Classical spins with pseudo-dipolar terms on the bcc lattice, with J₁ and P₁

The infinite bcc lattice consists of the integer points (x, y, z) with all three coordinates even or all odd, with metric R² = x² + y² + z². Each site has a classical unit vector S in three dimensions, and each pair of class 1 has the energy J₁ S·S′ + P₁(n·S)(n·S′). For the separation (x, y, z) from S to S′, n is the shortest integer vector along it.

class | R² | example | pairs per site
1 | 3 | (0,0,0) to (1,1,1) | 4

Bound the ground-state energy per site, E₀, for (J₁, P₁) = (2, −1), (−4, −1), (−2, 1) and (1, −2).

Decimal bounds are rounded outwards (lower ones down, upper ones up). Gaps come from the printed bounds.

The Luttinger–Tisza method relaxes |S| = 1 on every site to ⟨|S|²⟩ = 1 on average. The energy is then a quadratic form in Fourier modes, so E₀ ≥ min λ(k), where λ is the lowest eigenvalue of Λ = ½ Σ M e^(ik·r), summed over the separations r, with M the matrix of a bond S·MS′. Here k·r = ux + vy + wz. The nonzero upper entries are
Λ(x,x) = Λ(y,y) = Λ(z,z) = 4J₁ cos u cos v cos w + 4P₁ cos u cos v cos w
Λ(x,y) = −4P₁ sin u sin v cos w
Λ(x,z) = −4P₁ sin u cos v sin w
Λ(y,z) = −4P₁ cos u sin v sin w

Symmetric points of the zone, with some exact eigenvalues, are:
k₁ = (0°, 0°, 0°): 4J₁ + 4P₁ (×3)
k₂ = (180°, 0°, 0°): −4J₁ − 4P₁ (×3)
k₃ = (90°, 90°, 0°): −4P₁, 0, 4P₁
k₄ = (90°, 90°, 90°): 0 (×3)

For (2, −1), the largest singular value of M is 2 in class 1, so term by term E₀ ≥ −4·2 = −8.
In floating point, λ = 4, −4, −4, 0 at the symmetric points. The least found is −4.3546, at k = (144.7°, 35.3°, 35.3°). A grid of N steps along each reciprocal period misses at most B(2π/N)²/8, where B sums bounds on Λ's second derivatives in those phases. With B = 18, the grids N = 8, 64, 8192 (refined only where needed, in interval arithmetic) have the least λ = −4.2426, −4.3524, −4.3546, and so prove E₀ ≥ −5.7, −4.375, −4.3547, in 0.8 s. The eigenvector there is linearly polarized.
Noncoplanar spins, optimized in the 32-site cell with periods (4,4,0), (4,0,4), (0,4,4) (directions not listed), have energies per site, coupling by coupling, of (−2.9748, −1.2204) and E ≤ −4.1952. So −4.3547 ≤ E₀ ≤ −4.1952. Relative to the size of the upper bound, the gaps were 91% (terms) and 3.8% (Luttinger–Tisza).

For (−4, −1), the largest singular value of M is 7 in class 1, so term by term E₀ ≥ −4·7 = −28.
Here λ = −20, 20, −4, 0 at the symmetric points. The least found is −20, at k₁. With B = 42, the grids N = 8, 64, 8192 each have the least λ = −20, and so prove E₀ ≥ −23.3, −20.051, −20.0001, in 0.1 s.
Parallel spins along (0,−1,0) have energies (−16, −4) and E = −20. So −20.0001 ≤ E₀ ≤ −20. The gaps were 40% (terms) and 0.00050% (Luttinger–Tisza, all from the grid and rounding).

For (−2, 1), the largest singular value of M is 2 in class 1, so term by term E₀ ≥ −4·2 = −8.
Here λ = −4, 4, −4, 0 at the symmetric points. The least found is −4.3546, at k = (35.3°, 35.3°, 35.3°). With B = 18, the grids N = 8, 64, 8192 have the least λ = −4.2426, −4.3524, −4.3546, and so prove E₀ ≥ −5.7, −4.375, −4.3547, in 0.9 s. The eigenvector there is linearly polarized.
Noncoplanar spins, optimized in the 32-site cell with periods (4,4,0), (4,0,4), (0,4,4) (directions not listed), have energies (−2.9746, −1.2206) and E ≤ −4.1952. So −4.3547 ≤ E₀ ≤ −4.1952. The gaps were 91% (terms) and 3.8% (Luttinger–Tisza).

For (1, −2), the largest singular value of M is 5 in class 1, so term by term E₀ ≥ −4·5 = −20.
Here λ = −4, 4, −8, 0 at the symmetric points. The least found is −8, at k₃. With B = 30, the grids N = 8, 64, 8192 each have the least λ = −8, and so prove E₀ ≥ −10.4, −8.037, −8.0001, in 0.5 s.
Collinear spins with periods (1,1,1), (1,−1,1), (2,0,−2), pointing along [1,0,1] at (0,0,0); [−1,0,−1] at (2,0,0), have energies (0, −8) and E = −8. So −8.0001 ≤ E₀ ≤ −8. The gaps were 150% (terms) and 0.0013% (Luttinger–Tisza, all from the grid and rounding).